A correlation in the lattice gas on the hexagonal diamond lattice with two types of bond

The infinite hexagonal diamond lattice has sites A, B, C and D in each cell (x,y,z). With a bare letter meaning cell 0, the bonds of type 1 are the translates of A–B, A–B(−1,0,0), A–B(0,−1,0), A–D(0,0,−1), C–D, C–D(1,0,0) and C–D(0,1,0); those of type 2 are the translates of B–C. Each site holds n = 0 or 1 particles. The Boltzmann weight has a factor 2^(nᵢnⱼ) for each bond of type 1, (1/6)^(nᵢnⱼ) for each bond of type 2 and (1/8)^nᵢ for each site. Bound ⟨nᵢnⱼ⟩ on sites C and D, averaged over the lattice's symmetries, in any periodic Gibbs state.

Bounds are rounded outwards (lower ones down, upper ones up), and the gaps between them come from the printed numbers.

Averaging over lattice symmetries keeps a state Gibbs. In a Gibbs state any finite set of free sites has Boltzmann probabilities given its boundary (the Dobrushin–Lanford–Ruelle equations), but the boundary's distribution is unknown. So any quantity's average lies between its least and greatest conditional mean, and terms that average to zero by symmetry may be added to it first. The tables give these conditional means, with one boundary state for each distinct row of means, and in each ⟨X⟩ is the wanted average.

Let site 0 = B be free, with the boundary 1 = A, 2 = A(1,0,0), 3 = A(0,1,0), 4 = C. Take X = (n₀n₁ + n₀n₂ + n₀n₃)/3, Y = n₀ and V = n₄. By symmetry ⟨Y⟩ = ⟨V⟩.
boundary | odds 0:1 | X | Y | V | X − (4/15)(Y − V)
0000 | 8:1 | 0 | 1/9 | 0 | −0.030
0001 | 48:1 | 0 | 1/49 | 1 | 0.261
0010 | 4:1 | 1/15 | 1/5 | 0 | 0.013
0011 | 24:1 | 1/75 | 1/25 | 1 | 0.269
0110 | 2:1 | 2/9 | 1/3 | 0 | 0.133
0111 | 12:1 | 2/39 | 1/13 | 1 | 0.297
1110 | 1:1 | 1/2 | 1/2 | 0 | 0.367
1111 | 6:1 | 1/7 | 1/7 | 1 | 13/35
X is least at 0000 and 0001, so ⟨X⟩ ≥ 0. X − (4/15)(Y − V) is greatest at 1111, so ⟨X⟩ ≤ 13/35.

Let sites 0 = B(−1,0,0) and 1 = A be free, with the boundary 2 = A(−1,0,0), 3 = A(−1,1,0), 4 = C(−1,0,0), 5 = B, 6 = B(0,−1,0), 7 = D(0,0,−1). Take X = n₀n₁, Y = n₀, V = n₄ and W = (n₀n₂ + n₀n₃)/2. By symmetry ⟨Y⟩ = ⟨V⟩ and ⟨X⟩ = ⟨W⟩.
boundary | odds 00:01:10:11 | X | Y | V | W | X − (1/41)(Y − V) + (2/15)(X − W) | X − (1/8)(Y − V) + (4/9)(X − W)
000000 | 32:4:4:1 | 1/41 | 5/41 | 0 | 0 | 0.025 | 0.020
000001 | 16:4:2:1 | 1/23 | 3/23 | 0 | 0 | 0.046 | 0.046
000011 | 8:4:1:1 | 1/14 | 1/7 | 0 | 0 | 0.077 | 0.085
000111 | 8:8:1:2 | 2/19 | 3/19 | 0 | 0 | 0.115 | 0.132
001000 | 192:24:4:1 | 1/221 | 5/221 | 1 | 0 | 0.029 | 0.129
001001 | 96:24:2:1 | 1/123 | 1/41 | 1 | 0 | 0.033 | 0.134
001011 | 48:24:1:1 | 1/74 | 1/37 | 1 | 0 | 0.039 | 0.141
001111 | 48:48:1:2 | 2/99 | 1/33 | 1 | 0 | 0.047 | 0.150
010000 | 16:2:4:1 | 1/23 | 5/23 | 0 | 5/46 | 0.029 | −0.013
010001 | 8:2:2:1 | 1/13 | 3/13 | 0 | 3/26 | 0.066 | 0.031
010011 | 4:2:1:1 | 1/8 | 1/4 | 0 | 1/8 | 0.119 | 0.094
010111 | 4:4:1:2 | 2/11 | 3/11 | 0 | 3/22 | 0.181 | 0.168
011000 | 96:12:4:1 | 1/113 | 5/113 | 1 | 5/226 | 0.030 | 0.122
011001 | 48:12:2:1 | 1/63 | 1/21 | 1 | 1/42 | 0.038 | 0.131
011011 | 24:12:1:1 | 1/38 | 1/19 | 1 | 1/38 | 0.049 | 0.145
011111 | 24:24:1:2 | 2/51 | 1/17 | 1 | 1/34 | 0.063 | 0.161
110000 | 8:1:4:1 | 1/14 | 5/14 | 0 | 5/14 | 106/4305 | −0.100
110001 | 4:1:2:1 | 1/8 | 3/8 | 0 | 3/8 | 0.083 | −0.033
110011 | 2:1:1:1 | 1/5 | 2/5 | 0 | 2/5 | 0.164 | 0.061
110111 | 2:2:1:2 | 2/7 | 3/7 | 0 | 3/7 | 0.256 | 0.1687
111000 | 48:6:4:1 | 1/59 | 5/59 | 1 | 5/59 | 0.030 | 0.101
111001 | 24:6:2:1 | 1/33 | 1/11 | 1 | 1/11 | 0.044 | 0.117
111011 | 12:6:1:1 | 1/20 | 1/10 | 1 | 1/10 | 0.065 | 0.140
111111 | 12:12:1:2 | 2/27 | 1/9 | 1 | 1/9 | 0.091 | 41/243
X − (1/41)(Y − V) + (2/15)(X − W) is least at 110000, so ⟨X⟩ ≥ 106/4305. X − (1/8)(Y − V) + (4/9)(X − W) is greatest at 111111, so ⟨X⟩ ≤ 41/243.

Using every such identity gives a linear program for the boundary states' probabilities. Each row below adds one set of free sites, which replaces any that it contains. Gaps are relative to |⟨nᵢnⱼ⟩|, which is 0.0384 at the last row's midpoint.
region added | unknowns | ⟨nᵢnⱼ⟩ ≥ | ⟨nᵢnⱼ⟩ ≤ | gap | time
each single site | 16 | 0.024 | 0.106 | 214% | <0.01 s
B(−1,0,0), A | 40 | 0.033 | 0.048 | 39% | <0.01 s
D(0,0,−1), A | 53 | 0.033 | 0.048 | 39% | 0.01 s
B, C | 66 | 0.033 | 0.047 | 36% | 0.02 s
B(0,−1,0), A(1,−1,0), A | 170 | 0.0345 | 0.0415 | 18% | 0.03 s
B(0,−1,0), B(−1,0,0), A | 314 | 0.0363 | 0.0408 | 12% | 0.1 s
A, B, A(1,0,0), A(0,1,0) | 378 | 0.0364 | 0.0407 | 11% | 0.1 s
B(−1,0,0), A, B, B(−1,1,0), A(0,1,0) | 1,322 | 0.0368 | 0.0399 | 8.1% | 4 s
B(0,−1,0), A(1,−1,0), B(1,−1,0), A, B, A(1,0,0) | 1,050 | 0.0368 | 0.0399 | 8.1% | 1 s

In row 6, the range is [0.0046, 0.2353] from one region and its own symmetries alone, [0.0327, 0.0562] with identities between single sites and [0.0360, 0.0412] with those between pairs. With the weight 2^(nᵢnⱼ) changed to w^(nᵢnⱼ), row 6 gives [0.0158, 0.0160] at w = 5/4, [0.0213, 0.0219] at w = 3/2, [0.0954, 0.1770] at w = 3 and [0.4890, 0.6446] at w = 5.